Testing whether energies add for a linear rotor in an axial field

(a) A linear rotor has H = L² + V with V = 6 cos θ − 16 cos³θ, in units of its rotational constant. E₀ is its lowest energy. The ground state has no node, so work among functions of θ alone. Here ∇²ψ = ψ″ + ψ′ cot θ, with weight sin θ. With c = cos θ ∈ [−1, 1], V = 6c − 16c³. Let e₁ and e₂ be the corresponding energies with V replaced by V₁ = 6c and by V₂ = −16c³. Prove or refute the claim E₀ ≥ e₁ + e₂.
(b) As in (a), with V = 16 cos θ − 16 cos³θ (which becomes 16c − 16c³) and V₁ = 16c.

Bounds are rounded outwards (lower ones down, upper ones up). Percentages and bounds on e₁ + e₂ come from the rounded numbers as printed.

(a) Adding the two Hamiltonians counts the kinetic energy twice, so the claim is not automatic. For real W(θ), integrating ‖ψ′ + Wψ‖² by parts gives H = A†A + U, with A = d/dθ + W and U = V + div W − W², where div W = W′ + W cot θ. As A†A ≥ 0, H ≥ inf U, and a number lies under U if the difference can be written with no negative term.

For V₁. Take ψ = 1 − c, so that ψ′ = sin θ. Averaging over the normalized measure, ⟨cⁿ⁺²⟩/⟨cⁿ⟩ = (n + 1)/(n + 3) and odd moments vanish, so ⟨c²⟩ = 1/3. Then
  norm = ⟨c² − 2c + 1⟩ = 1/3 + 1 = 4/3
  kinetic = ⟨−c² + 1⟩ = −1/3 + 1 = 2/3
  potential = ⟨6c³ − 12c² + 6c⟩ = −4
and e₁ ≤ (2/3 − 4)/(4/3) = −5/2 = −2.5.

For V₂. Take ψ = 1 + 7c + 7c², so that ψ′ = (−14c − 7) sin θ. Averaging over the normalized measure, ⟨cⁿ⁺²⟩/⟨cⁿ⟩ = (n + 1)/(n + 3) and odd moments vanish, so ⟨c²⟩ = 1/3, ⟨c⁴⟩ = 1/5 and ⟨c⁶⟩ = 1/7. Then
  norm = ⟨49c⁴ + 98c³ + 63c² + 14c + 1⟩ = 49/5 + 21 + 1 = 159/5
  kinetic = ⟨−196c⁴ − 196c³ + 147c² + 196c + 49⟩ = −196/5 + 49 + 49 = 294/5
  potential = ⟨−784c⁷ − 1568c⁶ − 1008c⁵ − 224c⁴ − 16c³⟩ = −224 − 224/5 = −1344/5
and e₂ ≤ (294/5 − 1344/5)/(159/5) = −350/53 < −6.60.

For V. With W = ac² sin θ, U = a²c⁶ − a²c⁴ + (4a − 16)c³ + (6 − 2a)c, and inf U is largest near a = 3.53. For W = 4c² sin θ,
  div W = 16c³ − 8c and W² = 16c⁴ − 16c⁶
  U = 16c⁶ − 16c⁴ − 2c
  U + 17/4 = 16c⁶ − 16c⁴ − 2c + 17/4 = (c − 5/6)²[16c²(c + 5/6)² + (56/9)(c + 5/6)² + 25/27] + (442/729 − 37c/81) ≥ 0
so E₀ ≥ −17/4 = −4.25.

So e₁ + e₂ ≤ −9.10 < −4.25 ≤ E₀, and the claim is true here. Numerically (uncertified) e₁ ≈ −3.060, e₂ ≈ −7.847 and E₀ ≈ −2.795, so the sum is off by 113% of the zero-point energy (7.21).

(b) For V₁. Take ψ = 1 − 2c, so that ψ′ = 2 sin θ. Averaging over the normalized measure, ⟨cⁿ⁺²⟩/⟨cⁿ⟩ = (n + 1)/(n + 3) and odd moments vanish, so ⟨c²⟩ = 1/3. Then
  norm = ⟨4c² − 4c + 1⟩ = 4/3 + 1 = 7/3
  kinetic = ⟨−4c² + 4⟩ = −4/3 + 4 = 8/3
  potential = ⟨64c³ − 64c² + 16c⟩ = −64/3
and e₁ ≤ (8/3 − 64/3)/(7/3) = −8.

For V₂. Take ψ = 1 + 2c, so that ψ′ = −2 sin θ. Averaging over the normalized measure, ⟨cⁿ⁺²⟩/⟨cⁿ⟩ = (n + 1)/(n + 3) and odd moments vanish, so ⟨c²⟩ = 1/3 and ⟨c⁴⟩ = 1/5. Then
  norm = ⟨4c² + 4c + 1⟩ = 4/3 + 1 = 7/3
  kinetic = ⟨−4c² + 4⟩ = −4/3 + 4 = 8/3
  potential = ⟨−64c⁵ − 64c⁴ − 16c³⟩ = −64/5
and e₂ ≤ (8/3 − 64/5)/(7/3) = −152/35 < −4.34.

For V. With W = a sin θ, U = −16c³ + a²c² + (2a + 16)c − a², and inf U is largest near a = −0.756. For W = −sin θ,
  div W = −2c and W² = 1 − c²
  U = −16c³ + c² + 14c − 1
  U + 6 = −16c³ + c² + 14c + 5 = 16(c + 1/2)²(1 − c) + (c + 1)² ≥ 0
so E₀ ≥ −6.

So e₁ + e₂ ≤ −12.34 < −6.00 ≤ E₀, and the claim is true here. Numerically (uncertified) e₁ ≈ −10.856, e₂ ≈ −7.847 and E₀ ≈ −3.200, so the sum is off by 524% of the zero-point energy (2.96).